The critical coupling of a finite-range well in three dimensions

(a) A particle in three dimensions has H = p² − λv, with ħ = 1, v = 1 + r⁴ for r < 1 and v = 0 beyond. Enclose the coupling λ₁ above which it has a negative level.
(b) As in (a), with v = 1 + 2r⁴ in place of 1 + r⁴.

Bounds are rounded outwards (lower ones down, upper ones up), and β is rounded up. Gaps and percentages come from the rounded numbers as printed.

(a) The lowest state f is radial. Here ∇²f = f″ + 2f′/r, with weight r². At zero energy f ∝ 1/r outside, so f′(1) = −f(1). Let G invert f ↦ −∇²f; here Grⁿ = (n + 3 − rⁿ⁺²)/((n + 2)(n + 3)). Then 1/λ₁ is the top eigenvalue of the positive Birman–Schwinger operator K = Gv. The trace of K is (Gv)(0) = 1/2 + 1/6 = 2/3, so λ₁ ≥ 3/2 = 1.5.

For f > 0 and g = Kf, −∇²g = vf, so Barta's inequality and the Rayleigh quotient of g give inf f/g ≤ λ₁ ≤ ∫vfg/∫vg². Integrals use ∫rⁿ = 1/(n + 3) with the weight.

With f = 1, vf = 1 + r⁴ and g = (1/42)h, where h = 28 − 7r² − r⁶.
  (28 − 7r² − r⁶)(f/g − 3/2) = 21r²/2 + 3r⁶/2 ≥ 0
  ∫vfh = 28/3 − 7/5 + 4 − 8/9 − 1/13 = 6416/585
  ∫vh² = 784/3 − 392/5 + 119 − 448/9 + 63/11 − 56/13 + 1 + 1/19 = 31132064/122265
So λ₁ ≥ 3/2 = 1.5 and λ₁ ≤ 42·(6416/585)/(31132064/122265) < 1.8091.

By the trace, K's other eigenvalues are at most 2/3 − 972877/1759989 ≤ 0.12 = β. This f has ∫vf² = 1/3 + 1/7 = 10/21, and Temple's inequality for K gives λ₁ ≥ (∫vfg − β∫vf²)/(∫vg² − β∫vfg) = (3208/12285 − 0.12·(10/21))/(7783016/53918865 − 0.12·(3208/12285)) > 1.8050.

So 1.8050 ≤ λ₁ ≤ 1.8091, a gap of 0.23% of λ₁ itself. Numerically (uncertified) λ₁ ≈ 1.80768. On the same scale the lower bounds 1.5000, 1.5000 and 1.8050 miss it by 17%, 17% and 0.15%, and the upper by 0.079%.

(b) The trace of K is (Gv)(0) = 1/2 + 1/3 = 5/6, so λ₁ ≥ 6/5 = 1.2.

With f = 1, vf = 1 + 2r⁴ and g = (1/42)h, where h = 35 − 7r² − 2r⁶.
  (35 − 7r² − 2r⁶)(f/g − 6/5) = 42r²/5 + 12r⁶/5 ≥ 0
  ∫vfh = 35/3 − 7/5 + 10 − 16/9 − 4/13 = 10636/585
  ∫vh² = 1225/3 − 98 + 357 − 1120/9 + 126/11 − 280/13 + 4 + 8/19 = 13136788/24453
So λ₁ ≥ 6/5 = 1.2 and λ₁ ≤ 42·(10636/585)/(13136788/24453) < 1.42140.

By the trace, K's other eigenvalues are at most 5/6 − 2345855/3334386 ≤ 0.13 = β. This f has ∫vf² = 1/3 + 2/7 = 13/21, and Temple's inequality for K gives λ₁ ≥ (∫vfg − β∫vf²)/(∫vg² − β∫vfg) = (5318/12285 − 0.13·(13/21))/(469171/1540539 − 0.13·(5318/12285)) > 1.41943.

So 1.41943 ≤ λ₁ ≤ 1.42140, a gap of 0.14% of λ₁ itself. Numerically (uncertified) λ₁ ≈ 1.420670. On the same scale the lower bounds 1.20000, 1.20000 and 1.41943 miss it by 16%, 16% and 0.087%, and the upper by 0.051%.